A local energy with a node for a quadratic-plus-quartic potential in five dimensions

(a) A particle in five dimensions has H = −∇² + V with V = 2r⁴ + r²/2 (ħ²/2m = 1). E₀ < E₁ < … are its levels among radial states. Bound the excited level E₁.
(b) As in (a), with V = 2r⁴ + 9r².

Bounds are rounded outwards (lower ones down, upper ones up). Gaps and percentages come from the rounded numbers as printed.

(a) Here ∇²ψ = ψ″ + 4ψ′/r, with weight r⁴.

Let ξ = P exp(−∫W dr) have one node. States that vanish at ξ's node form a subspace of codimension one, on which Barta's argument works on each side, so E₁ ≥ inf U with U = Hξ/ξ = V + div W − W² + (2WP′ − ∇²P)/P and div W = W′ + 4W/r. W is chosen to cancel the pole, and primes mean d/dr.

Take P = r² − 1 and W = 5r/2. Then
  2WP′ − ∇²P = 10r² − 10 = 10(r² − 1)
  V + div W − W² = 2r⁴ − 23r²/4 + 25/2
  U = 2r⁴ − 23r²/4 + 45/2
  U − 55/3 = 2r⁴ − 23r²/4 + 25/6 = 2(r² − 23/16)² + 13/384 ≥ 0
so E₁ ≥ 55/3 > 18.33.

Upper bound. The eigenvalues of H on any two-dimensional subspace, its Ritz values, lie above E₀ and E₁ in turn. Take φ = r^(1/4) e^(−3r²/2) and the orthogonal χ = (r² − 11/12)φ. Matrix elements are taken as (g, Hh) = ∫(g′h′ + Vgh). Averaging over the normalized φ², ⟨rⁿ⁺²⟩/⟨rⁿ⟩ = (2n + 11)/12, so ⟨1/r²⟩ = 12/7, ⟨r²⟩ = 11/12, ⟨r⁴⟩ = 55/48, ⟨r⁶⟩ = 1045/576 and ⟨r⁸⟩ = 24035/6912. Then
  (φ, Hφ) = ⟨2r⁴ + 19r²/2 − 3/2 + 1/(16r²)⟩ = 55/24 + 209/24 − 3/2 + 3/28 = 269/28
  (φ, Hχ) = ⟨2r⁶ + 23r⁴/3 − 389r²/24 + 31/16 − 11/(192r²)⟩ = 1045/288 + 1265/144 − 4279/288 + 31/16 − 11/112 = −305/504
  (χ, Hχ) = ⟨2r⁸ + 35r⁶/6 − 2105r⁴/72 + 7717r²/288 − 55/24 + 121/(2304r²)⟩ = 24035/3456 + 36575/3456 − 115775/3456 + 84887/3456 − 55/24 + 121/1344 = 19349/3024
  ‖χ‖² = ⟨r⁴ − 11r²/6 + 121/144⟩ = 55/48 − 121/72 + 121/144 = 11/36
The Ritz values solve (E − 269/28)(E − 1759/84) = 93025/77616, so E₀ ≤ 1283/84 − √((17/3)² + 93025/77616) < 9.51 and E₁ ≤ 1283/84 + √((17/3)² + 93025/77616) < 21.05.

So 18.33 ≤ E₁ ≤ 21.05, a gap of 24% of the spacing E₁ − E₀ (11.5). Numerically (uncertified) E₁ ≈ 20.939. On the same scale the lower bound misses it by 23%, and the upper by 0.97%.

(b) Take P = r² − 2/3 and W = 15r/4. Then
  2WP′ − ∇²P = 15r² − 10 = 15(r² − 2/3)
  V + div W − W² = 2r⁴ − 81r²/16 + 75/4
  U = 2r⁴ − 81r²/16 + 135/4
  U − 61/2 = 2r⁴ − 81r²/16 + 13/4 = 2(r² − 81/64)² + 95/2048 ≥ 0
so E₁ ≥ 61/2 = 30.5.

Upper bound. Take φ = e^(−15r²/8) and the orthogonal χ = (r² − 2/3)φ. Averaging over the normalized φ², ⟨rⁿ⁺²⟩/⟨rⁿ⟩ = 2(n + 5)/15, so ⟨r²⟩ = 2/3, ⟨r⁴⟩ = 28/45, ⟨r⁶⟩ = 56/75 and ⟨r⁸⟩ = 1232/1125. Then
  (φ, Hφ) = ⟨2r⁴ + 369r²/16⟩ = 56/45 + 123/8 = 5983/360
  (φ, Hχ) = ⟨2r⁶ + 1043r⁴/48 − 183r²/8⟩ = 112/75 + 7301/540 − 61/4 = −319/1350
  (χ, Hχ) = ⟨2r⁸ + 979r⁶/48 − 1615r⁴/36 + 97r²/4⟩ = 2464/1125 + 6853/450 − 2261/81 + 97/6 = 57431/10125
  ‖χ‖² = ⟨r⁴ − 4r²/3 + 4/9⟩ = 28/45 − 8/9 + 4/9 = 8/45
The Ritz values solve (E − 5983/360)(E − 57431/1800) = 101761/324000, so E₀ ≤ 43673/1800 − √((2293/300)² + 101761/324000) < 16.60 and E₁ ≤ 43673/1800 + √((2293/300)² + 101761/324000) < 31.93.

So 30.50 ≤ E₁ ≤ 31.93, a gap of 9.3% of the spacing E₁ − E₀ (15.3). Numerically (uncertified) E₁ ≈ 31.860. On the same scale the lower bound misses it by 8.9%, and the upper by 0.46%.